Proving the ground-state spin of a seven-site cluster with 16 bonds as a site energy varies

The seven sites have one orbital each, and the 16 bonds are 1–2–…–7, 1–3, 1–6, 1–7, 2–6, 2–7, 3–6, 3–7, 4–6, 4–7 and 5–7. The Hamiltonian is H = −t Σ hᵢⱼ + U Σ nᵢ↑nᵢ↓, where hᵢⱼ = Σσ (c†ᵢσ cⱼσ + h.c.) hops along a bond. Here t = −1 and U = 8, so energies are in units of |t|.

Let H(λ) be this Hamiltonian with the energy of sites 6 and 7 raised by λ. E(S) is the finite model's lowest energy with eight electrons and total spin S. Which spin is lowest at each point of 3 ≤ λ ≤ 6?

Lower bounds are rounded down, intervals where the spin is proved are rounded inwards, and those that contain a crossing outwards. Percentages come from the printed intervals.

Values on a grid prove nothing in between, but each E is a minimum of functions linear in λ, and so is concave. It therefore lies above the chord through any two lower bounds, between their points, and below the straight line ⟨H(λ)⟩ of any one trial state, whose slope is that state's occupation of the shifted sites. The lower bounds below come from verified Cholesky factorizations (the numbers of multiplets are 490 for S = 0 and 588 for S = 1; 0.6 s in all), and the lines from the lowest state at each point, rounded upwards.

λ | E(0) ≥ | line above E(0) | E(1) ≥ | line above E(1) | other spins ≥
3 | 8.5903 | 2.7843 + 1.9354λ | 8.6843 | 3.045 + 1.8799λ | 9.6683
4 | 10.4878 | 3.0466 + 1.8604λ | 10.5210 | 3.3407 + 1.7952λ | 11.5465
4.5 | 11.4088 | 3.2029 + 1.8236λ | 11.4085 | 3.5127 + 1.7547λ | 12.4224
5 | 12.3112 | 3.3802 + 1.7863λ | 12.2756 | 3.7074 + 1.7137λ | 13.2803
6 | 14.0586 | 3.8145 + 1.7074λ | 13.9468 | 4.1806 + 1.6278λ | 14.9335

The lines above E(1) from λ = 5 and 6 meet at λ ≈ 5.50873, at a height of 13.1477. The nearest rival chord, under E(0), is at 13.2002 there and clears both ends too, so S = 1 on that whole interval. Between λ = 4 and 4.5, the chord under E(1) minus the line 3.0466 + 1.8604λ above E(0) goes from 0.0328 to −0.0099, which gives S = 0 from 4 up to 4.384. Between λ = 5 and 4.5, the chord under E(0) minus the line 3.7074 + 1.7137λ above E(1) goes from 0.0353 to −0.01025, which gives S = 1 from 5 down to 4.613. The points were chosen one at a time, each near the middle of a long stretch that was still open. Using every interval's chords and the lines from its two ends, they decide this much:

point added | proved | share of the range left open
3 and 6 | S = 0 on (3, 3.51); S = 1 on (5.43, 6) | 64%
4 | S = 0 on (3, 4.22); S = 1 on (5.3, 6) | 36%
5 | S = 0 on (3, 4.31); S = 1 on (4.68, 6) | 12%
4.5 | S = 0 on (3, 4.487); S = 1 on (4.501, 6) | 0.47%

The singlet and the triplet cross somewhere in 4.487 ≤ λ ≤ 4.501. At λ = 4.5 their lines' slopes are 1.8236 and 1.7547, so raising λ favours the triplet.